Classical Heisenberg spins on the compressed body-centred tetragonal lattice, with J₁, J₂, J₃, J₅ and J₆

The infinite compressed body-centred tetragonal lattice consists of the integer points (x, y, z) with all three coordinates even or all odd, with metric R² = 2x² + 2y² + z². Each site has a classical unit vector S in three dimensions, and H = Σ J Sᵢ·Sⱼ, counting each pair once, with couplings labelled by symmetry class.

class | R² | example | pairs per site
1 | 4 | (0,0,0) to (0,0,2) | 1
2 | 5 | (0,0,0) to (1,1,1) | 4
3 | 8 | (0,0,0) to (2,0,0) | 2
5 | 13 | (0,0,0) to (1,1,3) | 4
6 | 16 | (0,0,0) to (2,2,0), Δz = 0 | 2

Bound the ground-state energy per site, E₀, for (J₁, J₂, J₃, J₅, J₆) = (10, 8, 3, −7, 1), (−3, 2, −2, 1, 1), (3, 2, 1, 1, 1) and (2, 1, 2, 2, 1).

Decimal bounds are rounded outwards (lower ones down, upper ones up). The field that saturates the spins is rounded up, and gaps come from the printed bounds.

The Luttinger–Tisza method relaxes |S| = 1 on every site to ⟨|S|²⟩ = 1 on average. The energy is then a quadratic form in Fourier modes, so E₀ ≥ min λ(k), where λ is Λ = ½ Σ J e^(ik·r), summed over the separations r. Here k·r = ux + vy + wz.
Λ = J₁ cos 2w + 4J₂ cos u cos v cos w + J₃(cos 2u + cos 2v) + 4J₅ cos u cos v cos 3w + 2J₆ cos 2u cos 2v

Symmetric points of the zone give:
k₁ = (0°, 0°, 0°): J₁ + 4J₂ + 2J₃ + 4J₅ + 2J₆
k₂ = (180°, 0°, 0°): J₁ − 4J₂ + 2J₃ − 4J₅ + 2J₆
k₃ = (90°, 90°, 0°): J₁ − 2J₃ + 2J₆
k₄ = (90°, 0°, 90°): −J₁ − 2J₆
k₅ = (90°, 90°, 90°): 2J₆ − J₁ − 2J₃

For (10, 8, 3, −7, 1), in terms of each class's mean C = ⟨Sᵢ·Sⱼ⟩, the energy per site is E = 10C₁ + 32C₂ + 6C₃ − 28C₅ + 2C₆ ≥ −78. A squared sum of the spins a, b, c, … of a cluster is never negative, and averaging it over the cluster's symmetry images constrains these means. Brackets give the classes of its pairs. Elaborate squares can do better than simple ones, but are listed only where they match the best bound from λ.
On the tetrahedron a (0,0,0), b (2,0,0), c (1,−1,3), d (1,1,3) [ab, cd in class 3; ac, ad, bc, bd in 5], ⟨|a + b − c − d|²⟩ = 4 + 4C₃ − 8C₅, so L₁ = 1 + C₃ − 2C₅ ≥ 0.
On the triangle a (0,0,0), b (1,1,1), c (0,0,2) [ac in 1; ab, bc in 2], L₂ = ⟨|a + b + c|²⟩ = 3 + 2C₁ + 4C₂ ≥ 0.
On the tetrahedron a (0,0,0), b (2,0,0), c (1,1,1), d (1,1,3) [cd in 1; ac, bc in 2; ab in 3; ad, bd in 5], L₃ = ⟨|a + b + c − 2d|²⟩ = 7 − 4C₁ + 4C₂ + 2C₃ − 8C₅ ≥ 0.
On the square a (0,0,0), b (2,0,0), c (0,2,0), d (2,2,0) [ab, ac, bd, cd in 3; ad, bc in 6], ⟨|b + c − a − d|²⟩ = 4 − 8C₃ + 4C₆, so L₄ = 1 − 2C₃ + C₆ ≥ 0. So E + 42 = 8L₁ + 7L₂ + L₃ + 2L₄ + 4(1 − C₅) ≥ 0.
In floating point, λ = 22, 14, 6, −12, −14 at the symmetric points. A numerical search suggests the line k = (0, 0, q). Along it, with t = cos q, λ = −112t³ + 20t² + 116t − 2, which is least at t = −0.5311. The least found is −41.1880, at k = (0°, 0°, 122.1°). A grid of N steps along each reciprocal period misses at most B(2π/N)²/8, where B sums bounds on Λ's second derivatives in those phases. With B = 181, the grids N = 8, 64, 8192 (refined only where needed, in interval arithmetic) have the least λ = −35.7487, −41.1021, −41.1880, and so prove E₀ ≥ −49.8, −41.33, −41.1881, in 0.3 s.
Coplanar spins at azimuth k·r on the site at r, with k = (0°, 0°, 122.1°), all at polar angle 90° (as whenever none is given), have C = (−0.43523, −0.53140, 1, 0.99396, 1) and E ≤ −41.1879. So −41.1881 ≤ E₀ ≤ −41.1879. Relative to the size of the upper bound, the gaps were 89% (bonds), 2.0% (squares) and 0.00049% (Luttinger–Tisza, all from the grid and rounding). The lower bound used only ⟨|S|²⟩ = 1, so it holds for every mode. The uniform mode has eigenvalue 22, so at magnetization M, E ≥ −41.1881 + 63.1881M², and a field h ≥ 126.38, which adds −hM, saturates the spins.

For (−3, 2, −2, 1, 1), E = −3C₁ + 8C₂ − 4C₃ + 4C₅ + 2C₆ ≥ −21. Better, E + 17 = 2L₄ + 3(1 − C₁) + 8(1 + C₂) + 4(1 + C₅) ≥ 0.
Here λ = 7, −17, 3, 1, 9 at the symmetric points. The least found is −17, at k₂.
Collinear spins with k = (180°, 0°, 0°) have C = (1, −1, 1, −1, 1) and E = −17. So E₀ = −17. The gaps were 24% (bonds) and 0 (squares).

For (3, 2, 1, 1, 1), E = 3C₁ + 8C₂ + 2C₃ + 4C₅ + 2C₆ ≥ −19.
On the rhombus a (0,0,0), b (−1,−1,1), c (1,1,1), d (0,0,2) [ad in 1; ab, ac, bd, cd in 2; bc in 6], ⟨|a + b + c + d|²⟩ = 4 + 2C₁ + 8C₂ + 2C₆, so L₅ = 2 + C₁ + 4C₂ + C₆ ≥ 0.
On a (0,0,0), b (2,0,0), c (0,2,0), d (2,2,0), e (1,1,1), f (1,1,3) [ef in 1; ae, be, ce, de in 2; ab, ac, bd, cd in 3; af, bf, cf, df in 5; ad, bc in 6], ⟨|a + b + c + d + 2e + 2f|²⟩ = 12 + 8C₁ + 16C₂ + 8C₃ + 16C₅ + 4C₆, so L₆ = 3 + 2C₁ + 4C₂ + 2C₃ + 4C₅ + C₆ ≥ 0. So E + 5 = L₅ + L₆ ≥ 0.
Here λ = 19, −5, 3, −5, −3 at the symmetric points. The least found is −5, at k₂ and k₄.
Collinear spins with k = (180°, 0°, 0°) have C = (1, −1, 1, −1, 1) and E = −5. So E₀ = −5. The gaps were 280% (bonds) and 0 (squares).

For (2, 1, 2, 2, 1), E = 2C₁ + 4C₂ + 4C₃ + 8C₅ + 2C₆ ≥ −20.
On the sites of L₆, L₇ = ⟨|a + b + c + d + e + 2f|²⟩ = 9 + 4C₁ + 8C₂ + 8C₃ + 16C₅ + 4C₆ ≥ 0. So E + 9/2 = (1/2)L₇ ≥ 0.
Here λ = 20, −4, 0, −4, −4 at the symmetric points. A numerical search suggests the line k = (q, 180° − q, 0). Along it, with t = cos 2q, λ = 2t² − 2t − 4, which is least at t = 1/2, where it is −9/2. The least found is −9/2, at k = (150°, 30°, 0°).
Coplanar spins with k = (180°, 41.4°, 0°) have C = (1, −0.75011, 0.56267, −0.75011, 0.12533) and E ≤ −4.4999. So −9/2 ≤ E₀ ≤ −4.4999. The gaps were 344% (bonds) and 0.0022% (squares, at the level of rounding).